Extending a lower bound as orbitals are added: one O–O σ bond and one lone pair of the hydroperoxide ion with its O2–O1–H angle at 85°

The hydroperoxide ion (HO₂⁻, SMILES O[O-], with its heavy atoms numbered from the left), with its O2–O1–H angle set to 85°. Bond lengths in Å: O1–O2 1.46. We keep 4 electrons in 6 localized RHF/cc-pVDZ orbitals, and freeze the other 14. Filled in the mean field: 1 = σ(O1–O2), 2 = p(O2). Empty: 3 = σ*(O1–O2), 4 = outer p(O2), 5 = outer σ(O1–O2), 6 = outer σ′(O1–O2). Outer orbitals lie beyond the valence shells.

Let a_p and b_p remove an up and a down electron from orbital p, and E_pq = a_p†a_q + b_p†b_q. Then H = Σ h_pq E_pq + ½ Σ (pq|rs) (E_pq E_rs − δ_qr E_ps) is defined by these rounded integrals, with h_pq = h_qp and (pq|rs) = (qp|rs) = (rs|pq). Any others are set to zero. That can drop small repulsion integrals. With that and the rounding, this H is only a model of the active space. Energies are in millihartree.
h11 = −2216, h22 = −1872, h33 = −1621, h44 = −490, h55 = −89, h66 = 273, h13 = 254, h15 = 321, h16 = 27, h24 = 393, h35 = −124, h36 = 132, h56 = −36
(11|11) = 745, (11|22) = 511, (11|33) = 672, (11|44) = 462, (11|55) = 572, (11|66) = 520, (22|22) = 762, (22|33) = 611, (22|44) = 659, (22|55) = 507, (22|66) = 506, (33|33) = 712, (33|44) = 548, (33|55) = 571, (33|66) = 534, (44|44) = 607, (44|55) = 460, (44|66) = 448, (55|55) = 497, (55|66) = 465, (66|66) = 466
(12|12) = 21, (13|13) = 207, (14|14) = 9, (15|15) = 92, (16|16) = 55, (23|23) = 31, (24|24) = 160, (25|25) = 31, (26|26) = 55, (34|34) = 19, (35|35) = 85, (36|36) = 82, (45|45) = 16, (46|46) = 19, (56|56) = 131
(11|13) = 57, (11|15) = −163, (11|16) = −47, (11|24) = −96, (11|36) = −154, (11|56) = 41, (22|13) = −167, (22|15) = −75, (22|16) = 4, (22|24) = −205, (22|35) = 64, (22|36) = −39, (22|56) = −154, (33|13) = −51, (33|15) = −151, (33|16) = −28, (33|24) = −163, (33|35) = 46, (33|36) = −123, (33|56) = −41, (44|13) = −135, (44|15) = −65, (44|16) = 4, (44|24) = −168, (44|35) = 58, (44|36) = −37, (44|56) = −120, (55|13) = −17, (55|15) = −101, (55|16) = −21, (55|24) = −94, (55|35) = 21, (55|36) = −88, (55|56) = −17, (66|13) = −8, (66|15) = −79, (66|16) = −32, (66|24) = −93, (66|36) = −61, (66|56) = −25
(12|14) = −4, (12|23) = −23, (12|25) = 9, (12|26) = −12, (12|34) = 14, (12|45) = 11, (12|46) = 4, (13|15) = −12, (13|16) = −68, (13|24) = 85, (13|35) = −94, (13|36) = −39, (13|56) = 147, (14|23) = 9, (14|25) = 5, (14|26) = 3, (14|34) = −10, (14|46) = −2, (15|16) = 24, (15|24) = 48, (15|35) = −7, (15|36) = 77, (15|56) = −10, (16|24) = −14, (16|35) = 58, (16|36) = 21, (16|56) = −30, (23|25) = −6, (23|26) = 14, (23|34) = −19, (23|45) = −12, (23|46) = −3, (24|35) = −58, (24|36) = 25, (24|56) = 58, (25|26) = −36, (25|45) = 3, (25|46) = 14, (26|34) = −10, (26|45) = 3, (26|46) = −23, (34|45) = 5, (34|46) = 6, (35|36) = −2, (35|56) = −46, (36|56) = −37, (45|46) = −7

We have numbered the empty orbitals roughly in order of falling occupation, from a preliminary diagonalization of the whole active space. We begin with orbitals 1 to 4, dropping every term of H that has another, and then bring back the others one at a time. H, E₀, the operators and the sums over orbitals always refer to the orbitals kept so far.

E₀ is the lowest energy of this finite-basis H for 4 electrons with total spin 0. ⟨H⟩ is linear in the moments γ_pq = ⟨E_pq⟩ and Γ(pq|rs) = ⟨E_pq E_rs⟩ − δ_qr γ_ps, the spin-free one- and two-electron reduced density matrices (RDMs). As H is real, we can take the state to be real, with γ_pq = γ_qp and Γ(pq|rs) = Γ(rs|pq) = Γ(qp|sr). Minimizing ⟨H⟩ over all values of the moments that meet a chosen set of necessary conditions is a semidefinite program, and gives a lower bound (the variational 2-RDM method, or bootstrap).

Our operators are the excitations E_pq, the triplet excitations M_pq = √6 b_p†a_q, the singlet pairs S_pq = b_q a_p + b_p a_q, the triplet pairs T_pq = √6 a_q a_p, the hole pairs S† and T†, and c_p = √2 a_p and c†. The square roots only clear fractions. Averaging a state over all directions of its spin leaves γ and Γ unchanged, so we always do so, for trial states too. Then γ and Γ determine the averages of our operators' products. Normal ordering gives
⟨E_pq†E_rs⟩ = δ_pr γ_qs + Γ(qp|rs)
⟨M_pq†M_rs⟩ = 3δ_pr γ_qs − Γ(qp|rs) − 2Γ(qs|rp)
⟨S_pq†S_rs⟩ = Γ(pr|qs) + Γ(ps|qr)
For holes, add 2δ_pq w_rs + 2δ_rs w_pq − δ_ps w_rq − δ_rq w_ps to each Γ(pq|rs), where w = δ − γ.

The N-representability conditions that we impose are:
- Sum rules, two for the number of electrons and one for the total spin: Σ γ_pp = 4, Σ_r Γ(pq|rr) = 3γ_pq and Σ_r Γ(pr|rq) = 0.
- Box bounds: 0 ≤ γ_pp ≤ 2, 0 ≤ Γ(pp|qq) ≤ 4, and any other γ is within ±1 and Γ within ±2.
- ⟨A†A⟩ ≥ 0 for each single operator A above.
- The square O†O has ⟨O†O⟩ ≥ 0 for every real combination O of the operators in a chosen basis, so that their moment matrix ⟨A†B⟩ is positive semidefinite. It has a block for each type of operator, and the constant 1 counts as type E. Complete blocks give the P (S, T), Q (S†, T†) and G (E, M) conditions.

This H is small enough to diagonalize, so we do that first. To make a trial state, we take the main kets of the exact lowest state, and optimize and round their amplitudes. This trial state, which we don't normalize, gives an upper bound. In its kets, pq creates the singlet pair a_p†b_q† + a_q†b_p†, and pp creates a_p†b_p†.
ψ = 100|11 22⟩ − 13|22 33⟩ − 6|11 44⟩ − 4|11 33⟩ − 3|13 24⟩ − 2|13 22⟩ + |33 44⟩
Its energy is U ≈ −4713.855, and its correlation energy, counted from its first ket, is 47. The orbitals hold 1.96, 1.99, 0.04 and 0.01 electrons. By the gap we mean U minus the lower bound, and by a gain or loss a rise or fall of the lower bound. We also solve with complete blocks beforehand, and use that bound and E₀ to judge our progress and decide when to stop.

We start with the operators that come nearest to annihilating ψ, those whose ⟨A†A⟩ in ψ is under 0.2 times its average over all states with this number and spin:
Block E: all but the constant, E11, E22, E31, E32, E41 and E42
Block M: all but M31, M32, M41 and M42
Block S: all but S11, S12 and S22
Block S†: all but S33†, S34† and S44†
Block T: all but T12
Block T†: all but T34†
Block c: c3, c4
Block c†: c1†, c2†
The bound is then −5857.

At each step we look for single operators or small groups that would rule out the current minimizer, and shortlist them, mainly by cheap estimates that use ψ. We try each candidate by solving again, and keep the one that raises the bound most per operator. Those that we show or work through are picked afterwards: the winner, and a sample that favours large gains and violations. Choices are made before rounding, and ties or very near ties are broken arbitrarily. Gains, losses and computed bounds follow from the rounded gaps, so a very small gain or loss shows as zero. Moments, matrix entries, weights and other diagnostics are each rounded from unrounded values, so they can disagree in the last digits, or show as zero when small. Numbers are computed in floating point unless they are called proved. Proved bounds are rounded outwards, and the windows between them come from the printed numbers, as do percentages. By the minimizer we mean the optimal moments, taken near their analytic centre if they aren't unique.

The dual solution is a certificate: it writes ⟨H⟩ as the bound plus nonnegative terms, such as weighted squares. A term's slack is its value in ψ, so the slacks add up to the gap and show where the bound, or ψ, falls short. In a tight certificate, an operator's square can therefore have a large weight only if the operator nearly annihilates ψ. A certificate's split into squares isn't unique, so squares that we quote in different places can come from different splits. In tables, O combines the new operators, and perhaps some already in the basis, so that its square has a negative average at the minimizer.

Step 1. The gap is 1143. We try 20 candidates, and show 6.
Slack in each block or other part of the certificate, leaving out any that rounds to zero: box bounds 1100, single operators 15, E 5, M 10, S 2, S† 6, T 2, T† 2, c† 1.
Terms with most slack, taking at most one from each block: 207(2 + Γ(13|13)) has 361; 170(2 + Γ(13|24)) has 320; 160(2 + Γ(24|24)) has 301.
The off-diagonal moments that lower the minimizer's energy most, relative to ψ, are Γ(13|13) = −2 (−0.25 in ψ; coefficient 207 in ⟨H⟩, counting every term with this moment), Γ(13|24) = −2 (−0.12 in ψ; coefficient 170 in ⟨H⟩) and Γ(24|24) = −2 (−0.12 in ψ; coefficient 160 in ⟨H⟩).
add | O | ⟨O†O⟩ | in ψ | gain
E31 | E13 + 0.6 E31 | −1.7 | 0.44 | 692
E31, E42 | E13 + 0.5 E31 + 0.5 E42 | −3.0 | 0.67 | 998
E42 | E13 + 0.6 E42 | −1.7 | 0.62 | 615
M31 | M13 − 0.6 M31 | −5.0 | 1.3 | 439
S12 | S34 + 0.8 S12 | −5.1 | 1.2 | 72
S33† | S11† + 0.6 S33† | −3.4 | 0.86 | 447
We keep E31, which moves an electron from σ(O1–O2) to σ*(O1–O2). To see why E13 and E31 go together, note that E13|22 33⟩ = E31|11 22⟩. These kets have amplitudes −13 and 100 in ψ, so they cancel in E13 + 0.13 E31. Its square averages to 0.0087 in ψ, against 0.042 for E13 alone. The new certificate has E31 in the square of E13 + 0.82 E24 + 0.3 E31 − 0.18 E44, with weight 344, and its cross terms with E31 supply all of the coefficient 207 of Γ(13|13) in ⟨H⟩.

Step 2. The gap is 451. We try 19 candidates, and show 8.
Terms with most slack: 160(2 + Γ(24|24)) has 301.
(a) The minimizer has Γ(14|23) = −2 (0.06 in ψ; coefficient 18 in ⟨H⟩), γ22 = 1.99, γ44 = 0.01, Γ(14|41) = −0.01 and Γ(23|32) = −0.05. For O = E14 + 0.6 E32,
⟨O†O⟩ = [γ44 + Γ(14|41)] + 0.36[γ22 + Γ(23|32)] + 1.2Γ(14|23) = 0.00 + 0.70 − 2.40 = −1.70, against 0.78 in ψ.
Adding E32 would constrain Γ(23|23) and Γ(14|23), whose box-bound terms have slack 60 + 37 = 97. It gains 94.
(b) The minimizer has Γ(24|24) = −2 (−0.12 in ψ; coefficient 160 in ⟨H⟩), Γ(22|22) = 1.98 and Γ(44|44) = 0.00. For O = S44 + 0.6 S22,
⟨O†O⟩ = 2Γ(44|44) + 0.72Γ(22|22) + 2.4Γ(24|24) = 0.00 + 1.43 − 4.80 = −3.37, against 1.2 in ψ.
Adding S22 would constrain Γ(24|24) and Γ(23|23), whose box-bound terms have slack 301 + 60 = 361. It gains 353.
(c) The minimizer has Γ(22|44) = 0.01 and Γ(24|42) = 0.01. For O = M24 − 0.6 M42,
⟨O†O⟩ = [3γ44 − 2Γ(22|44) − Γ(24|42)] + 0.36[3γ22 − 2Γ(22|44) − Γ(24|42)] + 3.6Γ(24|24) = 0.00 + 2.14 − 7.20 = −5.06, against 1.7 in ψ.
Adding M42 would constrain Γ(24|24) and Γ(14|23), whose box-bound terms have slack 301 + 37 = 338. It gains 328.
Gains from other candidates: E42 → 306; M32 → 100; S12 → 38; S44† → 304; T34† → 30.
We keep S22, which takes a singlet pair from p(O2). Note that S44|11 44⟩ = S22|11 22⟩. These kets have amplitudes −6 and 100 in ψ, so they cancel in S44 + 0.06 S22. Its square averages to 0.00003 in ψ, against 0.014 for S44 alone. The new certificate has S22 in the square of S44 + 0.19 S33 + 0.14 S22 − 0.09 S13, with weight 280, and its cross terms with S22 supply all of the coefficient 160 of Γ(24|24) in ⟨H⟩.

Steps 3 to 8, showing only what we keep:
step | gap | add | O | ⟨O†O⟩ | in ψ | gain
3 | 98.1 | M41 | M14 − 0.6 M41 | −5.1 | 2.1 | 54.8
4 | 43.3 | S33† | S11† + 0.2 S33† | −0.19 | 0.019 | 19.6
5 | 23.73 | E42 | E24 + 0.9 E13 + 0.2 E31 + 0.2 E42 | −0.10 | 0.019 | 14.82
6 | 8.91 | M31 | M24 − 0.1 M31 | −0.082 | 0.080 | 2.81
7 | 6.10 | S44† | S22† + 0.1 S44† + 0.04 S33† | −0.014 | 0.0065 | 1.55
8 | 4.55 | E11 | E24 − 0.7 E13 − 0.06 E11 | −0.012 | 0.011 | 1.60

With 8 operators added, the gap is 2.950. We stop here, and accept this gap against the 1.541 that complete blocks would leave. We try removing each operator in turn, and drop 25 that add little. We keep these, with a gap of 3.07:
Block E: all but the constant, E22, E32 and E41
Block M: M11, M13, M24, M31, M33, M41, M43, M44
Block S: S22, S24, S33, S44
Block S†: all but S12†, S14†, S23† and S34†
Block T†: T13†, T24†

The sum-of-squares certificate for the conditions that we chose, rounded to rational numbers and verified in exact arithmetic, proves E₀ ≥ −4716.93.

With the trial state, we have proved −4716.93 ≤ E₀ ≤ −4713.85, a window of 3.08, or 6.6% of ψ's correlation energy. Our earlier diagonalization gave E₀ ≈ −4714.45, so the lower bound is off by 2.48 and the upper by 0.60.

Now bring back orbital 5, outer σ(O1–O2). That can lower E₀, so the last lower bound need not hold.

As before, we first diagonalize H, solve with complete blocks, and make a trial state:
ψ = 500|11 22⟩ − 64|22 33⟩ − 30|11 44⟩ − 17|11 33⟩ − 13|13 24⟩ − 10|22 55⟩ − 9|13 22⟩ − 7|15 24⟩ + 5|33 44⟩ − 4|11 55⟩ + 4|12 34⟩ + 4|22 35⟩ + 3|11 24⟩ − 3|15 22⟩ − 3|24 33⟩
Its energy is U ≈ −4718.909, and its correlation energy, counted from its first ket, is 52. The orbitals hold 1.96, 1.99, 0.04, 0.01 and 0.00 electrons.

With the basis that we have, the bound is −9004.

No operator in the basis acts on the new orbital yet. So for as long as box bounds account for over 30% of the gap, we try whole classes of operators that do, and keep the class that gains most per operator if it closes at least a fifth of the gap. The gap is 4285.
Slack by part: box bounds 4278, single operators 1, E 2, M 1, S† 1, T† 2.
Terms with most slack: 300(2 + Γ(13|55)) has 600; 188(2 − Γ(13|35)) has 376; 188(2 − Γ(13|53)) has 376.
Off the diagonal, the energy is lowered most by Γ(13|22) = 1.93 (−0.06 in ψ; coefficient −334 in ⟨H⟩), Γ(11|15) = 2 (−0.01 in ψ; coefficient −326 in ⟨H⟩), Γ(15|33) = 2 (0.00 in ψ; coefficient −302 in ⟨H⟩) and γ15 = −0.67 (−0.01 in ψ; coefficient 642 in ⟨H⟩).
add | gain
E15, E25, E35, E45 | 2531
E15, E25, E35, E45, E51, E52, E53, E54, E55 | 4237
E51, E52, E53, E54 | 2335
M15, M25, M35, M45 | 2650
M15, M25, M35, M45, M51, M52, M53, M54, M55 | 3680
M51, M52, M53, M54 | 1279
S15, S25, S35, S45, S55 | 1301
S15†, S25†, S35†, S45†, S55† | 2104
T15, T25, T35, T45 | 432
T15†, T25†, T35†, T45† | 90
We keep M15, M25, M35 and M45.

The gap is 1635.
Slack by part: box bounds 1563, single operators 1, E 12, M 51, S 5, S† 3.
Terms with most slack: 104(2 − Γ(24|53)) has 208; 92(2 + Γ(15|15)) has 180.
Off the diagonal, the energy is lowered most by Γ(15|55) = 1.87 (0.00 in ψ; coefficient −202 in ⟨H⟩), Γ(22|35) = −2 (0.00 in ψ; coefficient 128 in ⟨H⟩), γ35 = 0.94 (0.00 in ψ; coefficient −248 in ⟨H⟩) and Γ(24|53) = 2 (0.00 in ψ; coefficient −116 in ⟨H⟩).
add | gain
E15, E25, E35, E45 | 1064
E15, E25, E35, E45, E51, E52, E53, E54, E55 | 1621
E51, E52, E53, E54 | 827
M51, M52, M53, M54 | 677
M51, M52, M53, M54, M55 | 1030
S15, S25, S35, S45, S55 | 693
S15†, S25†, S35†, S45†, S55† | 539
T15, T25, T35, T45 | 19
T15†, T25†, T35†, T45† | 6
We keep E15, E25, E35 and E45.

The gap is 571.
Slack by part: box bounds 556, single operators 1, E 8, M 5, S† 1.
Off the diagonal, the energy is lowered most by Γ(15|15) = −2 (−0.04 in ψ; coefficient 92 in ⟨H⟩), Γ(35|35) = −2 (0.01 in ψ; coefficient 85 in ⟨H⟩), Γ(25|25) = −2 (−0.02 in ψ; coefficient 31 in ⟨H⟩) and Γ(23|45) = 2 (0.00 in ψ; coefficient −24 in ⟨H⟩).
add | gain
E51, E52, E53, E54 | 551
E51, E52, E53, E54, E55 | 557
M51, M52, M53, M54 | 509
M51, M52, M53, M54, M55 | 515
S15, S25, S35, S45, S55 | 348
S15†, S25†, S35†, S45†, S55† | 408
T15, T25, T35, T45 | 1
T15†, T25†, T35†, T45† | 29
We keep E51, E52, E53 and E54.

Steps 1 to 5, showing only what we keep:
step | gap | add | O | ⟨O†O⟩ | in ψ | gain
1 | 19.95 | E22 | E35 − 0.6 E11 + 0.6 E22 | −0.12 | 0.027 | 6.46
2 | 13.49 | S55† | S11† + 0.1 S33† + 0.07 S55† | −0.017 | 0.014 | 3.00
3 | 10.49 | M42 | M24 + 0.8 M15 − 0.1 M42 | −0.035 | 0.011 | 1.91
4 | 8.58 | S11, S55 | S55 + 0.8 S33 + 0.2 S11 | −0.055 | 0.029 | 3.29
5 | 5.29 | S35 | S35 − 0.7 S44 − 0.1 S22 | −0.052 | 0.014 | 1.32

If a square averages to −v at the minimizer, forcing it up to zero should raise the bound by about kv²/2, where k is its stiffness. A new operator often gains more than that, since it allows other squares too. One extra solve gives the stiffness of every square: 1/k = gᵀ(∇²Φ)⁻¹g, where g is the gradient of that average with respect to the independent moments, and Φ = −μ Σ log det is the interior-point solver's barrier, summed over the blocks and scalar inequalities, at the central path's point with μ = gap/200. These estimates can be a poor guide, so we leave them out at steps where box bounds account for much of the gap, and out of a step's table, or its set of worked examples, if that has an estimate far above the gap.

Step 6. The gap is 3.97. We try 25 candidates, and show 13.
Slack by part: single operators 0.51, E 2.15, M 0.58, S 0.47, S† 0.26.
Terms with most slack: the square of E13 + 0.55 E24 + 0.21 E11 − 0.19 E22 + … with weight 326 has 0.6; the square of S55 + 0.66 S33 − 0.37 S35 + 0.16 S44 + … with weight 106 has 0.38.
(a) The minimizer has Γ(14|34) = 0.0015 (0.0000 in ψ; coefficient −20 in ⟨H⟩) and Γ(12|34) = −0.007 (−0.003 in ψ; coefficient 28 in ⟨H⟩). For A = S44, B = S13, C = S24 and D = S22,
⟨A†A⟩ = 2Γ(44|44) = 0.0156
⟨A†B⟩ = 2Γ(14|34) = 0.0029, ⟨B†B⟩ = Γ(11|33) + Γ(13|31) = 0.0103
⟨A†C⟩ = 2Γ(24|44) = −0.0013, ⟨B†C⟩ = Γ(12|34) + Γ(14|32) = −0.0080, ⟨C†C⟩ = Γ(22|44) + Γ(24|42) = 0.0102
⟨A†D⟩ = 2Γ(24|24) = −0.245, ⟨B†D⟩ = 2Γ(12|32) = −0.003, ⟨C†D⟩ = 2Γ(22|24) = 0.038, ⟨D†D⟩ = 2Γ(22|22) = 3.96
So O = A − 0.5B − 0.5C + 0.07D has ⟨O†O⟩ = −0.0022, against 0.0029 in ψ.
Adding S13 would give the enlarged matrix the lowest eigenvalue −0.0024, whose eigenvector's square has stiffness 7000, which suggests a gain of 0.02. It gains 0.06.
(b) The minimizer has Γ(15|22) = −0.035 (−0.024 in ψ; coefficient −150 in ⟨H⟩) and Γ(14|45) = −0.0018 (0.0002 in ψ; coefficient 0 in ⟨H⟩). For A = M22, B = M44 and C = M15,
⟨A†A⟩ = 3γ22 − 3Γ(22|22) = 0.012
⟨A†B⟩ = −Γ(22|44) − 2Γ(24|42) = −0.0153, ⟨B†B⟩ = 3γ44 − 3Γ(44|44) = 0.017
⟨A†C⟩ = −2Γ(12|25) − Γ(15|22) = 0.0028, ⟨B†C⟩ = −2Γ(14|45) − Γ(15|44) = 0.0050, ⟨C†C⟩ = 3γ55 − 2Γ(11|55) − Γ(15|51) = 0.006
So O = A + 0.9B − 0.7C has ⟨O†O⟩ = −0.0091, against 0.0028 in ψ.
Adding M22 would give eigenvalue −0.0072 and stiffness 4200, so we expect 0.11. It gains 0.41.
Gains from other candidates: the constant → 0.28; E41 → 0.09; E55 → 0.28; M12 → 0.01; M21 → 0.02; M32 → 0.01; M53 → 0.47; M54 → 0.05; M55 → 0.41; S12, S25 and S45 → 0.42; S35† → 0.12.
We keep M53, which moves an electron from σ*(O1–O2) to outer σ(O1–O2) and flips its spin. Since M53 takes an electron from the nearly empty σ*(O1–O2), it nearly annihilates ψ, and its square averages to only 0.12 there. The new certificate has M53 in the square of M35 − 0.21 M33 + 0.19 M53 − 0.17 M15 + …, with weight 144, and its cross terms with M53 supply 34 of the coefficient 92 of Γ(33|35) in ⟨H⟩.

Step 7. The gap is 3.50. We try 23 candidates, and show 9.
add | lowest eigenvector of the enlarged matrix | eigenvalue −v | eigenvector's square in ψ | k | kv²/2 | gain
1 | 0.7 E24 + 0.3 E13 − 0.2 E22 + 0.6 + … | −0.00067 | 0.00039 | 1400000 | 0.31 | 0.27
E32 | 0.9 E23 − 0.4 E34 − 0.2 E12 + 0.05 E32 + … | −0.0044 | 0.0021 | 17000 | 0.16 | 0.22
E55 | 0.8 E24 + 0.4 E55 + 0.3 E13 + 0.09 E31 + … | −0.0018 | 0.00090 | 130000 | 0.21 | 0.27
M22 | 0.6 M22 + 0.4 M44 + 0.4 M24 + 0.3 M35 + … | −0.0037 | 0.0023 | 10000 | 0.07 | 0.31
M51 | 0.8 M15 + 0.4 M24 + 0.3 M11 − 0.03 M51 + … | −0.0052 | 0.0021 | 24000 | 0.32 | 0.37
M54 | 0.8 M25 − 0.6 M45 − 0.2 M54 + … | −0.0023 | 0.0031 | 33000 | 0.09 | 0.08
M55 | 0.7 M55 − 0.4 M24 − 0.4 M35 + 0.3 M15 + … | −0.0038 | 0.0016 | 10000 | 0.07 | 0.31
S12, S25, S45 | 0.8 S45 + 0.6 S25 + 0.03 S12 | −0.0041 | 0.0010 | 56000 | 0.47 | 0.35
S35† | 0.9 S11† + 0.3 S13† + 0.1 S33† − 0.024 S35† + … | −0.0011 | 0.0010 | 170000 | 0.10 | 0.10
We keep M51, which moves an electron from σ(O1–O2) to outer σ(O1–O2) and flips its spin. Note that M15|22 55⟩ = −M51|11 22⟩. These kets have amplitudes −10 and 500 in ψ, so they cancel in M15 − 0.02 M51. Its square averages to 0.00039 in ψ, against 0.0027 for M15 alone. The new certificate has M51 in the square of M15 + 0.63 M33 − 0.54 M35 + 0.41 M24 − 0.03 M51 + …, with weight 67, and its cross terms with M51 supply 3.4 of the coefficient 10 of Γ(14|25) in ⟨H⟩.

Step 8. The gap is 3.13. We try 24 candidates.
As a check, we then solve for each operator not yet in block E, with these gains: the constant → 0.27; E32 → 0.23; E41 → 0.08; E55 → 0.27.
And for each not yet in block M: M12 → 0.00; M14 → 0.01; M21 → 0.02; M22 → 0.33; M23 → 0.07; M32 → 0.00; M34 → 0.02; M52 → 0.05; M54 → 0.08; M55 → 0.33.
And for each not yet in block S: S12 → 0.00; S13 → 0.04; S14 → 0.00; S15 → 0.11; S23 → 0.00; S25 → 0.00; S34 → 0.00; S45 → 0.00.
And for each not yet in block S†: S12† → 0.00; S14† → 0.00; S15† → 0.05; S23† → 0.00; S25† → 0.00; S34† → 0.00; S35† → 0.10; S45† → 0.00.
The same check in block T† gives only gains that round to zero.
The best of these is also the best of our candidates. We keep M22, which flips the spin in p(O2). The sum M22 + M44 is √6 times the spin-lowering operator of p(O2) and outer p(O2) together, whose spins largely cancel: its square averages to 0.0015 in ψ, against 0.014 for M22 alone. The new certificate has M22 in the square of M22 + 0.9 M44 + 0.68 M24 + 0.64 M11 + …, with weight 63, and its cross terms with M22 supply 260 of the coefficient 786 of γ24 in ⟨H⟩.

Step 9. The gap is 2.802. We try 22 candidates, and show 7.
Slack by part: single operators 0.20, E 1.83, M 0.34, S 0.21, S† 0.21, T† 0.01.
Terms with most slack: the square of E45 + 0.64 E34 + 0.38 E21 − 0.33 E23 + … with weight 93 has 0.5; the square of M24 + 0.79 M22 + 0.77 M44 + 0.67 M33 + … with weight 55 has 0.18.
(a) The minimizer has Γ(23|32) = −0.0403 (−0.036 in ψ; coefficient 31 in ⟨H⟩), Γ(23|23) = −0.090 (−0.066 in ψ; coefficient 31 in ⟨H⟩), γ22 = 1.98 and γ33 = 0.0428. For O = E23 + 0.05 E32,
⟨O†O⟩ = [γ33 + Γ(23|32)] + 0.0025[γ22 + Γ(23|32)] + 0.1Γ(23|23) = 0.00250 + 0.00485 − 0.00900 = −0.00165, against 0.0014 in ψ.
Adding E32 would give eigenvalue −0.0036 and stiffness 24000, so we expect 0.16. It gains 0.175.
(b) The minimizer has Γ(13|13) = −0.258 (−0.251 in ψ; coefficient 207 in ⟨H⟩). For A = S11†, B = S33†, C = S35† and D = S55†,
⟨A†A⟩ = 4 − 4γ11 + 2Γ(11|11) = 0.06992
⟨A†B⟩ = 2Γ(13|13) = −0.5152, ⟨B†B⟩ = 4 − 4γ33 + 2Γ(33|33) = 3.910
⟨A†C⟩ = 2Γ(13|15) = 0.0402, ⟨B†C⟩ = −2γ35 + 2Γ(33|35) = −0.002, ⟨C†C⟩ = 2 − γ33 − γ55 + Γ(33|55) + Γ(35|53) = 1.96
⟨A†D⟩ = 2Γ(15|15) = −0.0843, ⟨B†D⟩ = 2Γ(35|35) = 0.012, ⟨C†D⟩ = −2γ35 + 2Γ(35|55) = 0.00, ⟨D†D⟩ = 4 − 4γ55 + 2Γ(55|55) = 3.99
So O = A + 0.13B − 0.02C + 0.02D has ⟨O†O⟩ = −0.00048, against 0.00048 in ψ.
Adding S35† would give eigenvalue −0.00090 and stiffness 220000, so we expect 0.089. It gains 0.080.
Gains from other candidates: E41 → 0.100; M14 → 0.004; M14 and M23 → 0.061; M14, M23 and M34 → 0.094; T13, T15 and T24 → 0.508.
We keep E32, which moves an electron from p(O2) to σ*(O1–O2). Note that E23|11 33⟩ = E32|11 22⟩. These kets have amplitudes −17 and 500 in ψ, so they cancel in E23 + 0.034 E32. Its square averages to 0.00090 in ψ, against 0.0031 for E23 alone. The new certificate has E32 in the square of E34 + 0.99 E45 − 0.86 E23 − 0.05 E32 + …, with weight 32.

With 22 operators added, the gap is 2.627. We stop here, and accept this gap against the 1.383 that complete blocks would leave. We try removing each operator in turn, and drop E54, M25, M41, M43, M45, S24†, T13† and T24†, which add little. The gap is then 2.685.

The sum-of-squares certificate for the conditions that we chose, rounded to rational numbers and verified in exact arithmetic, proves E₀ ≥ −4721.594.

With the trial state, we have proved −4721.594 ≤ E₀ ≤ −4718.908, a window of 2.686, or 5.2% of ψ's correlation energy. Our earlier diagonalization gave E₀ ≈ −4719.102, so the lower bound is off by 2.492 and the upper by 0.194.

Now bring back orbital 6, outer σ′(O1–O2).

As before, we first diagonalize H, solve with complete blocks, and make a trial state:
ψ = 500|11 22⟩ − 63|22 33⟩ − 30|11 44⟩ − 20|11 33⟩ − 13|13 24⟩ + 10|22 36⟩ − 10|22 55⟩ − 8|13 22⟩ − 7|11 66⟩ − 7|15 24⟩ − 5|11 36⟩ + 5|22 35⟩ − 5|22 66⟩ + 5|33 44⟩ − 4|11 55⟩ + 4|11 56⟩ + 4|12 34⟩ − 4|15 22⟩ + 3|11 24⟩ − 3|22 56⟩ − 3|24 33⟩ − |24 35⟩
Its energy is U ≈ −4723.602, and its correlation energy, counted from its first ket, is 57. The orbitals hold 1.96, 1.98, 0.04, 0.01, 0.00 and 0.00 electrons, each rounded separately.

With the basis that we have, the bound is −13980.

The gap is 9256.
Off the diagonal, the energy is lowered most by Γ(22|56) = 2 (0.00 in ψ; coefficient −308 in ⟨H⟩), Γ(11|36) = 2 (0.00 in ψ; coefficient −308 in ⟨H⟩), Γ(13|65) = −2 (0.00 in ψ; coefficient 294 in ⟨H⟩) and Γ(13|56) = −2 (0.00 in ψ; coefficient 294 in ⟨H⟩).
add | gain
E16, E26, E36, E46, E56 | 7761
E16, E26, E36, E46, E56, E61, E62, E63, E64, E65, E66 | 9235
E61, E62, E63, E64, E65 | 7072
M16, M26, M36, M46, M56 | 5616
M16, M26, M36, M46, M56, M61, M62, M63, M64, M65, M66 | 7866
M61, M62, M63, M64, M65 | 4419
S16, S26, S36, S46, S56, S66 | 3518
S16†, S26†, S36†, S46†, S56†, S66† | 2663
T16, T26, T36, T46, T56 | 6
T16†, T26†, T36†, T46†, T56† | 3
We keep E16, E26, E36, E46 and E56.

The gap is 1495.
Terms with most slack: 131(2 + Γ(56|56)) has 262; 82(2 + Γ(36|36)) has 164; 74(2 − Γ(36|56)) has 148.
Off the diagonal, the energy is lowered most by Γ(24|55) = 1.99 (0.00 in ψ; coefficient −188 in ⟨H⟩), Γ(56|56) = −2 (0.00 in ψ; coefficient 131 in ⟨H⟩), Γ(36|36) = −2 (0.00 in ψ; coefficient 82 in ⟨H⟩) and Γ(36|56) = 2 (0.00 in ψ; coefficient −74 in ⟨H⟩).
add | gain
E61, E62, E63, E64, E65 | 1432
E61, E62, E63, E64, E65, E66 | 1474
M16, M26, M36, M46, M56 | 267
M16, M26, M36, M46, M56, M61, M62, M63, M64, M65, M66 | 1432
M61, M62, M63, M64, M65 | 258
S16, S26, S36, S46, S56, S66 | 1158
S16†, S26†, S36†, S46†, S56†, S66† | 701
T16, T26, T36, T46, T56 | 6
T16†, T26†, T36†, T46†, T56† | 3
We keep E61, E62, E63, E64 and E65.

The gap is 63.1.
Slack by part: box bounds 36, single operators 2, E 23, M 1, S† 1.
Terms with most slack: 16(2 − Γ(56|66)) has 32.
add | gain
E66 | 42.3
M16, M26, M36, M46, M56 | 15.2
M16, M26, M36, M46, M56, M61, M62, M63, M64, M65, M66 | 51.7
M61, M62, M63, M64, M65 | 12.5
S16, S26, S36, S46, S56, S66 | 54.2
S16†, S26†, S36†, S46†, S56†, S66† | 29.4
T16, T26, T36, T46, T56 | 6.1
T16†, T26†, T36†, T46†, T56† | 2.4
We keep E66, which counts the electrons in outer σ′(O1–O2).

Steps 1 to 3, showing only what we keep:
step | gap | add | O | ⟨O†O⟩ | in ψ | gain
1 | 20.83 | S56 | S35 + S56 | −0.60 | <0.001 | 4.89
2 | 15.94 | S66 | S66 + 0.8 S33 + 0.1 S11 + 0.1 S22 | −0.079 | 0.013 | 3.36
3 | 12.58 | S36 | S36 − 0.7 S33 − 0.1 S11 | −0.045 | 0.0017 | 3.70

Step 4. The gap is 8.88. We try 28 candidates, and show 12.
(a) The minimizer has Γ(15|36) = −0.006 (0.000 in ψ; coefficient 154 in ⟨H⟩) and Γ(16|35) = −0.005 (0.000 in ψ; coefficient 116 in ⟨H⟩). For A = S56, B = S13 and C = S24,
⟨A†A⟩ = Γ(55|66) + Γ(56|65) = 0.002
⟨A†B⟩ = Γ(15|36) + Γ(16|35) = −0.0113, ⟨B†B⟩ = Γ(11|33) + Γ(13|31) = 0.015
⟨A†C⟩ = Γ(25|46) + Γ(26|45) = 0.001, ⟨B†C⟩ = Γ(12|34) + Γ(14|32) = −0.011, ⟨C†C⟩ = Γ(22|44) + Γ(24|42) = 0.010
So O = A + 0.8B + 0.5C has ⟨O†O⟩ = −0.012, against 0.0069 in ψ.
Adding S13 would give eigenvalue −0.012 and stiffness 3600, so we expect 0.26. It gains 0.94.
(b) The minimizer has Γ(13|16) = 0.059 (0.039 in ψ; coefficient −136 in ⟨H⟩) and Γ(12|46) = −0.006 (0.001 in ψ; coefficient 8 in ⟨H⟩). For A = M16, B = M13, C = M24 and D = M31,
⟨A†A⟩ = 3γ66 − 2Γ(11|66) − Γ(16|61) = 0.010
⟨A†B⟩ = 3γ36 − 2Γ(11|36) − Γ(13|61) = −0.0099, ⟨B†B⟩ = 3γ33 − 2Γ(11|33) − Γ(13|31) = 0.112
⟨A†C⟩ = −2Γ(12|46) − Γ(16|42) = 0.015, ⟨B†C⟩ = −2Γ(12|43) − Γ(13|42) = 0.018, ⟨C†C⟩ = 3γ44 − 2Γ(22|44) − Γ(24|42) = 0.026
⟨A†D⟩ = −3Γ(13|16) = −0.176, ⟨B†D⟩ = −3Γ(13|13) = 0.782, ⟨C†D⟩ = −Γ(13|24) − 2Γ(14|23) = 0.09, ⟨D†D⟩ = 3γ11 − 2Γ(11|33) − Γ(13|31) = 5.83
So O = A − 0.6B − 0.4C + 0.1D has ⟨O†O⟩ = −0.015, against 0.0087 in ψ.
Adding M16 would give eigenvalue −0.019 and stiffness 1700, so we expect 0.31. It gains 0.71.
Gains from other candidates: E41 → 0.18; E54 → 0.27; M36 → 0.74; M63 → 0.32; M65 → 0.02; S16†, S36† and S56† → 0.69; S35† → 0.06; S36† → 0.46; T25 and T26 → 0.33; T25, T26 and T45 → 0.45.
We keep S13, which takes a singlet pair from σ(O1–O2) and σ*(O1–O2). Since S13 takes an electron from the nearly empty σ*(O1–O2), it nearly annihilates ψ, and its square averages to only 0.011 there. The new certificate has S13 in the square of S56 − 0.19 S36 + 0.17 S13 − 0.16 S35 + …, with weight 333, and its cross terms with S13 supply all of the coefficient 116 of Γ(16|35) in ⟨H⟩.

Step 5. The gap is 7.94. We try 28 candidates, and show 10.
Terms with most slack: the square of E13 + 0.4 E56 + 0.39 E24 + 0.36 E65 + … with weight 368 has 1.3; the square of S56 − 0.49 S36 − 0.36 S66 − 0.3 S55 + … with weight 291 has 0.9.
(a) The minimizer has Γ(34|46) = 0.007 (0.000 in ψ; coefficient 12 in ⟨H⟩) and Γ(22|36) = −0.004 (−0.011 in ψ; coefficient −78 in ⟨H⟩). For A = M36, B = M44 and C = M22,
⟨A†A⟩ = 3γ66 − 2Γ(33|66) − Γ(36|63) = 0
⟨A†B⟩ = −2Γ(34|46) − Γ(36|44) = −0.012, ⟨B†B⟩ = 3γ44 − 3Γ(44|44) = 0.018
⟨A†C⟩ = −Γ(22|36) − 2Γ(23|62) = −0.008, ⟨B†C⟩ = −Γ(22|44) − 2Γ(24|42) = −0.015, ⟨C†C⟩ = 3γ22 − 3Γ(22|22) = 0.019
So O = A + 0.7B + 0.6C has ⟨O†O⟩ = −0.023, against 0.0031 in ψ.
Adding M36 would give eigenvalue −0.017 and stiffness 3100, so we expect 0.45. It gains 0.67.
(b) The minimizer has Γ(22|56) = 0.008 (0.001 in ψ; coefficient −308 in ⟨H⟩). For A = S26 and B = S25,
⟨A†A⟩ = Γ(22|66) + Γ(26|62) = 0
⟨A†B⟩ = Γ(22|56) + Γ(25|62) = 0.0062, ⟨B†B⟩ = Γ(22|55) + Γ(25|52) = 0.001
So O = A − 0.9B has ⟨O†O⟩ = −0.010, against 0.0010 in ψ.
Adding S25 and S26 would give eigenvalue −0.0055 and stiffness 18000, so we expect 0.27. They gain 0.21, though neither helps alone.
(c) The minimizer has Γ(14|26) = −0.07 (0.00 in ψ; coefficient 6 in ⟨H⟩) and Γ(44|56) = −0.004 (0.000 in ψ; coefficient −240 in ⟨H⟩). For A = S45, B = S46 and C = S12,
⟨A†A⟩ = Γ(44|55) + Γ(45|54) = 0
⟨A†B⟩ = Γ(44|56) + Γ(45|64) = −0.0033, ⟨B†B⟩ = Γ(44|66) + Γ(46|64) = 0
⟨A†C⟩ = Γ(14|25) + Γ(15|24) = −0.063, ⟨B†C⟩ = Γ(14|26) + Γ(16|24) = −0.055, ⟨C†C⟩ = Γ(11|22) + Γ(12|21) = 1.94
So O = A + B + 0.1C has ⟨O†O⟩ = −0.011, against 0.014 in ψ.
Adding S12, S45 and S46 would give eigenvalue −0.0069 and stiffness 9100, so we expect 0.22. They gain 0.33, though none of them helps alone.
Gains from other candidates: E54 → 0.28; M63 → 0.12; M65 → 0.06; S36† → 0.54; S56† → 0.08; T25 and T26 → 0.33; T34 and T46 → 0.32.
We keep M36, which moves an electron from outer σ′(O1–O2) to σ*(O1–O2) and flips its spin.

Step 6. The gap is 7.27. We try 25 candidates.
Off the diagonal, the energy is lowered most by γ15 = −0.020 (−0.016 in ψ; coefficient 642 in ⟨H⟩), γ24 = 0.0115 (0.0145 in ψ; coefficient 786 in ⟨H⟩) and Γ(25|26) = 0.048 (0.016 in ψ; coefficient −72 in ⟨H⟩).
As a check, we then solve for each operator not yet in block E, with these gains: the constant → 0.66; E41 → 0.21; E54 → 0.21; E55 → 0.66.
And for each not yet in block M: M12 → 0.00; M14 → 0.00; M16 → 0.22; M21 → 0.00; M23 → 0.00; M25 → 0.00; M26 → 0.00; M32 → 0.00; M34 → 0.00; M41 → 0.00; M43 → 0.00; M45 → 0.00; M46 → 0.00; M52 → 0.00; M54 → 0.00; M55 → 0.23; M56 → 0.43; M61 → 0.22; M62 → 0.00; M63 → 0.33; M64 → 0.00; M65 → 0.14; M66 → 0.23.
And for each not yet in block S†: S12† → 0.00; S14† → 0.00; S15† → 0.02; S16† → 0.00; S23† → 0.00; S24† → 0.01; S25† → 0.00; S26† → 0.00; S34† → 0.00; S35† → 0.07; S36† → 0.37; S45† → 0.00; S46† → 0.00; S56† → 0.15; S66† → 0.07.
The best of these is also the best of our candidates. We keep the constant.

Step 7. The gap is 6.61. We try 24 candidates, and show 10.
Slack by part: box bounds 0.1, single operators 0.5, E 4.1, M 0.5, S 0.9, S† 0.5.
add | eigenvector | −v | in ψ | k | kv²/2 | gain
E54 | 0.5 E46 − 0.5 E45 − 0.4 E26 + 0.3 E54 + … | −0.0012 | 0.0013 | 93000 | 0.07 | 0.15
M16 | 0.7 M16 − 0.5 M24 − 0.3 M36 − 0.2 M44 + … | −0.0064 | 0.0022 | 4300 | 0.09 | 0.17
M63 | 0.8 M36 − 0.3 M13 − 0.3 M33 + 0.2 M63 + … | −0.0039 | 0.0020 | 42000 | 0.32 | 0.38
M65 | 0.5 M13 + 0.5 M22 − 0.4 M35 + 0.4 M65 + … | −0.00057 | 0.0028 | 31000 | 0.01 | 0.02
M66 | 0.6 M35 − 0.6 M66 − 0.3 M15 − 0.2 M33 + … | −0.0013 | 0.00044 | 68000 | 0.06 | 0.13
S15† | 0.8 S22† − 0.4 S11† − 0.4 S13† + 0.2 S15† + … | −0.0014 | 0.0059 | 4600 | <0.01 | 0.03
S15†, S36†, S56† | 0.7 S11† − 0.6 S22† + 0.2 S13† − 0.1 S15† + … | −0.0092 | 0.0030 | 8100 | 0.34 | 0.59
S36† | 0.9 S11† − 0.4 S22† + 0.2 S13† − 0.05 S36† + … | −0.0057 | 0.0023 | 25000 | 0.41 | 0.39
T23, T25, T26 | 0.8 T26 − 0.6 T25 + 0.08 T23 | −0.0068 | 0.00062 | 29000 | 0.67 | 0.54
T25, T26 | 0.8 T26 − 0.6 T25 | −0.0061 | 0.0016 | 25000 | 0.47 | 0.27
We keep S36†, which puts a singlet pair into σ*(O1–O2) and outer σ′(O1–O2).

Steps 8 to 13, showing only what we keep:
step | gap | add | O | ⟨O†O⟩ | in ψ | gain
8 | 6.22 | M63 | M36 + 0.5 M22 + 0.5 M44 + 0.2 M63 | −0.0028 | 0.0031 | 0.27
9 | 5.95 | M56 | M56 + 0.5 M22 − 0.4 M35 + 0.4 M44 + 0.1 M33 | −0.0026 | 0.0041 | 0.51
10 | 5.44 | M65 | M56 + 0.8 M65 − 0.4 M35 + 0.3 M22 | −0.0036 | 0.0059 | 0.33
11 | 5.11 | M55 | M35 + 0.8 M11 + 0.7 M55 + 0.6 M22 + 0.3 M44 + 0.2 M53 | −0.00024 | 0.0028 | 0.37
12 | 4.74 | M61 | M24 − 0.1 M13 − 0.06 M42 − 0.03 M61 | −0.0026 | 0.0048 | 0.32
13 | 4.42 | T13, T15, T24 | T24 + 0.6 T15 + 0.5 T13 | −0.0082 | 0.0011 | 0.54

With 26 operators added, the gap is 3.88. We stop here to keep the program small. We try removing each operator in turn, and drop E52 and E66, which add little. The gap is then 3.93.

The sum-of-squares certificate for the conditions that we chose, rounded to rational numbers and verified in exact arithmetic, proves E₀ ≥ −4727.54. These are some of its main squares:
weight | operator | slack
627 | E24 + 0.14 E13 − 0.11 E22 + 0.23 + … | 0.44
331 | E13 − 0.49 E36 + 0.47 E65 − 0.36 E16 + … | 0.59
221 | M11 + 0.84 M22 + 0.81 M44 + 0.71 M33 + … | 0.07
154 | M24 + 0.08 M13 + 0.07 M15 − 0.06 M56 + … | 0.18
87 | S11† + 0.15 S22† + 0.14 S33† − 0.06 S13† + … | 0.22

With the trial state, we have proved −4727.54 ≤ E₀ ≤ −4723.60, a window of 3.94, or 6.9% of ψ's correlation energy. Our earlier diagonalization gave E₀ ≈ −4724.00, so the lower bound is off by 3.54 and the upper by 0.40.

Here is a summary, with the gaps that complete blocks would leave, alone and with the T1 and T2 conditions (⟨O†O + OO†⟩ ≥ 0 for every cubic O):
orbitals | operators kept | gap | with P, Q and G | with T1 and T2 too
4 | 33 | 3.07 | 1.541 | 0.600
5 | 47 | 2.685 | 1.383 | 0.204
6 | 71 | 3.93 | 1.751 | 0.420